Boundary terms in a cluster bound for the t–J model on a two-dimensional net with four-rings and three sites per cell at n = 5/9

Spin-½ electrons move on an infinite two-dimensional lattice with sites A, B and C in each cell, and the operators c are projected so that no site is doubly occupied. Each cell's bonds, with the far end's cell offset in brackets, are of four types:
  α: A–B, B–C(1,1)
  β: A–C
  γ: A–A(1,0), C–C(1,0)
  δ: A–C(0,1)
Coordination numbers are 5 for A and C, and 2 for B.

  H = Σ_bonds [−t T_ij + J(S_i·S_j − (1/4) n_i n_j)],

with T_ij = Σ_σ (c†_iσ c_jσ + h.c.), n_i = n_i↑ + n_i↓ and S_i the spin at i. Here t = 1 and J = 0.4. There are n = 5/9 electrons per site, or 5/3 per cell, and e is the ground-state energy per site.

Take the cluster A00 B00 C00 C01 A10 C11, with sites numbered 1 to 6 in that order. Sites are named by position, so B10 is site B of cell (1,0). Which equalities between the means of equivalent operators raise its lower bound on e most, starting from equal weights?

Bounds are rounded outwards (lower ones down, upper ones up). Gaps and percentages come from the printed numbers.

Averaging a ground state over the lattice's symmetries keeps its energy and gives equivalent terms equal means. The equivalent sites are A ~ C. So if a cluster operator h has the same total coefficient, for each type of term, as one cell of H − μ Σ n_i, then 3e − (5/3)μ = ⟨h⟩, which is at least the lowest level λ of h over all sectors of particle number and Sᶻ. Each bound has its own best μ, and a cluster's means refer to a mixture of the lowest states of h with the right density. The cluster has the bonds α 12 26, β 13, γ 15 46, δ 14 56. Equal weights give
  h = −(T_12 + T_13 + T_15 + T_26 + T_46) − 0.5(T_14 + T_56) + 0.4(S_1·S_2 + S_1·S_3 + S_1·S_5 + S_2·S_6 + S_4·S_6) − 0.1(n_1 n_2 + n_1 n_3 + n_1 n_5 + n_2 n_6 + n_4 n_6) + 0.2(S_1·S_4 + S_5·S_6) − 0.05(n_1 n_4 + n_5 n_6) − μ[0.4(n_1 + n_3 + n_4 + n_5 + n_6) + n_2],
and e ≥ −1.2448 at μ ≈ 0.27. The largest sector has 90 states. Some of the means that should agree are (uncertified)
  T_12 0.511, T_26 0.622;
  S_1·S_2 −0.064, S_2·S_6 −0.139;
  n_1 n_2 0.243, n_2 n_6 0.210;
  T_15 0.593, T_46 0.726;
  n_1 n_5 0.194, n_4 n_6 0.149;
  T_14 0.275, T_56 0.326;
  S_1·S_4 −0.015, S_5·S_6 −0.045;
  n_1 0.525, n_3 0.693, n_4 0.518, n_5 0.505, n_6 0.521.

Upper bounds come from trial states. Uncorrelated sites, filled at random, have energy −5/81. A Fermi sea with one fixed spin direction on each site (a net spin of 0.28 per site) gives e ≤ −0.7815. Separate strips holding 11/12 of the bonds, in matrix-product states of bond dimension 120, give e ≤ −0.9009. A gap is the distance from a lower bound to −0.9009, relative to the energy −5/81 + 0.9009 ≈ 0.8392 gained over the uncorrelated sites.

If operators F and G are equivalent in the lattice, a multiple of F − G may be added to h, and the best one forces ⟨F⟩ = ⟨G⟩. We write S_ij = ½ c†_i σ c_j + h.c. (σ being the Pauli matrices). For the five types of operator whose means disagree most, among simple ones on up to three orbitals, imposing just the most violated relation gives
  n_3 − n_5, with mean 0.188: e ≥ −1.2395;
  S_2·S_15 − S_2·S_46, with mean 0.181: e ≥ −1.2403;
  n_6 T_24 − n_1 T_25, with mean 0.147: e ≥ −1.2423;
  S_5·S_12 − S_4·S_26, with mean 0.144: e ≥ −1.2396;
  T_46 − T_15, with mean 0.133: e ≥ −1.2403.
Each step below makes such trials and keeps the best, reoptimizing all coefficients. An arrow is a translation, and ~ another symmetry.
step | F | G | their sites | ⟨F⟩, ⟨G⟩ before | both after | lower bound | its rise as a share of the starting gap
1 | n_3 | n_5 | C00 ~ A10 | 0.693, 0.505 | 0.588 | −1.2395 | 1.5%
2 | n_2 T_46 | n_2 T_15 | B00 C01 C11 ~ B00 A00 A10 | 0.458, 0.331 | 0.379 | −1.2300 | 2.8%
3 | T_26 | T_12 | B00 C11 ~ A00 B00 | 0.671, 0.510 | 0.586 | −1.2249 | 1.5%
4 | n_2 T_56 | n_2 T_14 | B00 A10 C11 ~ B00 A00 C01 | 0.138, 0.014 | 0.067 | −1.2219 | 0.9%
5 | T_46 | T_15 | C01 C11 ~ A00 A10 | 0.697, 0.641 | 0.656 | −1.2194 | 0.7%
6 | n_4 | n_1 | C01 ~ A00 | 0.610, 0.534 | 0.542 | −1.2178 | 0.5%
7 | S_1·S_4 | S_5·S_6 | A00 C01 → A10 C11 | −0.011, −0.036 | −0.016 | −1.2172 | 0.2%
8 | n_5 T_26 | n_4 T_12 | A10 B00 C11 ~ C01 A00 B00 | 0.327, 0.298 | 0.308 | −1.2166 | 0.2%
9 | S_1·S_5 | S_4·S_6 | A00 A10 ~ C01 C11 | −0.133, −0.148 | −0.137 | −1.2160 | 0.2%
10 | n_1 T_56 | n_6 T_14 | A00 A10 C11 ~ C11 A00 C01 | 0.119, 0.094 | 0.109 | −1.2155 | 0.1%
11 | n_1 n_4 n_5 | n_4 n_5 n_6 | A00 C01 A10 ~ C01 A10 C11 | 0.108, 0.097 | 0.103 | −1.2151 | 0.1%
12 | S_6·S_45 | S_1·S_45 | C11 C01 A10 ~ A00 C01 A10 | −0.039, −0.053 | −0.047 | −1.2149 | 0.1%

At step 2 the largest mismatch, 0.167 between S_2·S_15 and S_2·S_46, would have gained 0.0044, against 0.0095 for the one kept. Steps 2, 4, 8, 10, 11 and 12 bring in operators that h did not contain. Rounded to three decimals, the final certificate, at μ = 0.374, adds to h
  0.207(n_3 − n_5) − 0.047(n_2 T_46 − n_2 T_15) + 0.214(T_26 − T_12) + 0.135(n_2 T_56 − n_2 T_14) + 0.58(T_46 − T_15) + 0.177(n_4 − n_1) + 0.227(S_1·S_4 − S_5·S_6) + 0.218(n_5 T_26 − n_4 T_12) + 0.308(S_1·S_5 − S_4·S_6) + 0.1(n_1 T_56 − n_6 T_14) + 0.169(n_1 n_4 n_5 − n_4 n_5 n_6) + 0.079(S_6·S_45 − S_1·S_45).
With 0, 1, 2, … electrons the lowest levels are about 0.00, −2.74, −4.11, −4.268, −4.268, −4.13, −2.73. The proved minimum gives e ≥ [−4.2681 + 0.374 × 5/3]/3 ≥ −1.2150. A separate certificate, not shown, has less rounded coefficients, and its own minimum over all particle numbers gives −1.2149.

Optimizing the weights of H's terms imposes 13 relations and gives −1.2155. Whole families add to that:
family | more relations | lower bound | share of that gap closed
+ S_k·S_ij | 14 | −1.2116 | 1.2%
+ n_k S_i·S_j | 14 | −1.2123 | 1.0%
+ n_k T_ij | 14 | −1.2134 | 0.7%
+ T_ij | 1 | −1.2150 | 0.2%
+ n_k n_i n_j | 4 | −1.2150 | 0.2%
+ the families on up to two orbitals together | 3 | −1.2150 | 0.2%
+ the families on up to three orbitals together | 49 | −1.2102 | 1.7%
The single families' largest mismatches at the optimized weights are S_6·S_24 −0.214 against S_1·S_25 −0.230; n_6 S_2·S_4 0.004 against n_1 S_2·S_5 −0.007; n_6 T_25 0.257 against n_1 T_24 0.228; T_25 0.453 against T_24 0.421; n_1 n_2 n_4 0.116 against n_2 n_5 n_6 0.109.
The families n_i n_j and S_i·S_j, with two relations in all, gain next to nothing alone and have no row. The last row took 1 s from a warm start, and the twelve chosen relations reach 86% of its gain over their starting point.

The gap 0.3093 of the best bound splits among the terms of H by the difference of their uncertified means:
term | coefficient per site | mean in the bound | in the best trial state | part of the gap
T_ij on α bonds | −2/3 | 0.5790 | 0.5700 | 0.0060
S_i·S_j on α bonds | 4/15 | −0.1089 | −0.0893 | 0.0052
T_ij on β bonds | −1/3 | 0.5276 | 0.1683 | 0.1198
S_i·S_j on β bonds | 2/15 | −0.0912 | −0.0128 | 0.0105
T_ij on γ bonds | −2/3 | 0.6843 | 0.3137 | 0.2471
S_i·S_j on γ bonds | 4/15 | −0.1333 | −0.0126 | 0.0322
T_ij on δ bonds | −1/3 | 0.2009 | 0.4909 | −0.0967
S_i·S_j on δ bonds | 2/15 | −0.0052 | −0.0894 | −0.0112
Four smaller terms, not listed, make up −0.0035. These approximate parts add up to 0.3094.

Result: −1.2102 ≤ e ≤ −0.9009, a gap of 37%. The lower bound comes from adding the families on up to three orbitals together, by a separate certificate that is not shown. The best mean-field energy found, −0.7815, is too high by 0.1194 to 0.4287.